Ground-state bootstrap of three planar rotors with antiferromagnetic coupling

The angles φⱼ have period 2π, and nⱼ = −i ∂/∂φⱼ has no cut-off. H = 0.5n₁² + n₂² + 2n₃² + V, with
  V = 3 cos(φ₁ − φ₃) + 3 cos(φ₂ − φ₃) + 2 cos 3φ₁ + 2 cos 3φ₂ + 2 cos 3φ₃.
Bound the ground energy E₀ on both sides.

Bounds are rounded outwards (lower ones down, upper ones up). Gaps and growth factors come from the printed numbers.

The ground state is invariant under (φ₁, φ₂, φ₃) → (−φ₁, −φ₂, −φ₃). For an angle θ, write i[H, θ] = 2κm with [θ, m] = i, and V′ = i[m, V]. The stationarity of m sin tθ is the recursion 2κt⟨m cos tθ m⟩ = ⟨V′ sin tθ⟩ − ½κt³⟨cos tθ⟩. For instance, at t = 1:
  θ = 3φ₁: κ = 4.5, m = (1/3)n₁, V′ = −sin(φ₁ − φ₃) − 2 sin 3φ₁
    ⟨m cos θ m⟩ = (−4 − 9⟨cos 3φ₁⟩ − 2⟨cos(2φ₁ + φ₃)⟩ + 2⟨cos(4φ₁ − φ₃)⟩ + 4⟨cos 6φ₁⟩)/36
  θ = φ₁ − φ₃: κ = 2.5, m = 0.2n₁ − 0.8n₃, V′ = −3 sin(φ₁ − φ₃) − 2.4 sin(φ₂ − φ₃) − 1.2 sin 3φ₁ + 4.8 sin 3φ₃
    ⟨m cos θ m⟩ = −0.3 − 0.25⟨cos(φ₁ − φ₃)⟩ − 0.24⟨cos(φ₁ − φ₂)⟩ − 0.12⟨cos(2φ₁ + φ₃)⟩ − 0.48⟨cos(φ₁ + 2φ₃)⟩ + 0.3⟨cos(2φ₁ − 2φ₃)⟩ + 0.24⟨cos(φ₁ + φ₂ − 2φ₃)⟩ + 0.12⟨cos(4φ₁ − φ₃)⟩ + 0.48⟨cos(φ₁ − 4φ₃)⟩
  θ = 3φ₂: κ = 9, m = (1/3)n₂, V′ = −sin(φ₂ − φ₃) − 2 sin 3φ₂
    ⟨m cos θ m⟩ = (−2 − 9⟨cos 3φ₂⟩ − ⟨cos(2φ₂ + φ₃)⟩ + ⟨cos(4φ₂ − φ₃)⟩ + 2⟨cos 6φ₂⟩)/36

For a real periodic F, H is the local energy ε = (H exp F)/exp F plus a positive form in the operators ∂ⱼ − ∂ⱼF. Take
  F = −0.5 cos(φ₁ − φ₃) − 0.4 cos(φ₂ − φ₃) − 0.3 cos 3φ₁ − 0.2 cos 3φ₂ − 0.1 cos 3φ₃
  ∂₁F = 0.5 sin(φ₁ − φ₃) + 0.9 sin 3φ₁
  ∂₂F = 0.4 sin(φ₂ − φ₃) + 0.6 sin 3φ₂
  ∂₃F = −0.5 sin(φ₁ − φ₃) − 0.4 sin(φ₂ − φ₃) + 0.3 sin 3φ₃
  ε = −1.025 + 1.75 cos(φ₁ − φ₃) − 0.4 cos(φ₁ − φ₂) + 1.8 cos(φ₂ − φ₃) + 0.65 cos 3φ₁ − 0.225 cos(2φ₁ + φ₃) − 0.3 cos(φ₁ + 2φ₃) + 0.2 cos 3φ₂ − 0.24 cos(2φ₂ + φ₃) − 0.24 cos(φ₂ + 2φ₃) + 0.2 cos 3φ₃ + 0.3125 cos(2φ₁ − 2φ₃) + 0.4 cos(φ₁ + φ₂ − 2φ₃) + 0.24 cos(2φ₂ − 2φ₃) + 0.225 cos(4φ₁ − φ₃) + 0.3 cos(φ₁ − 4φ₃) + 0.24 cos(4φ₂ − φ₃) + 0.24 cos(φ₂ − 4φ₃) + 0.2025 cos 6φ₁ + 0.18 cos 6φ₂ + 0.09 cos 6φ₃
A sum of squares proves ε ≥ −4.8, so E₀ ≥ −4.8.

At level L, an operator O combines products of up to L of V's exponentials, and of up to L − 1 with one nⱼ. Every state has ⟨O†O⟩ ≥ 0, and the ground state is stationary and has ⟨O†[H, O]⟩ ≥ 0 too. The least and greatest ⟨H⟩ that they allow bound E₀, by exactly checked semidefinite duals. The gap is from the lower bound to the best trial energy, relative to the energy gained from V, −E₀ ≈ 3.39.

L | operators | lower, from ⟨O†O⟩ alone | lower | upper | gap | seconds
1 | 14 | −5.31 | −4.58 | none | 0.35 | 0.1
2 | 94 | −3.470 | −3.428 | 2.98 | 0.012 | 66

Trial states give E₀ ≤ −3.04 (a product state) and E₀ ≤ −3.388 (all |nⱼ| ≤ 13). With constraints left out at level 2:

restriction | lower | distance from the best trial energy grows by
no new operator uses φ₁ − φ₃ | −3.59 | ×5.1
no new operator uses φ₂ − φ₃ | −3.60 | ×5.3
no new operator uses 3φ₃ | −3.482 | ×2.4

The constraints bound other means too. The last two columns are uncertified.

mean of | certified at level 2, with ⟨H⟩ ≤ the trial energy | an optimum of ⟨O†O⟩ ≥ 0 at level 1 | product state
cos(φ₁ − φ₃) | [−0.708, −0.654] | −0.77 | −0.67
cos(φ₂ − φ₃) | [−0.689, −0.631] | −0.74 | −0.62

Second-order perturbation theory gives −4.078, which is provably too low. The harmonic approximation min V + ½Σω, with min V ≈ −9.888 and ω ≈ 4.35, 6.12, 8.65, gives −0.328, which is provably too high.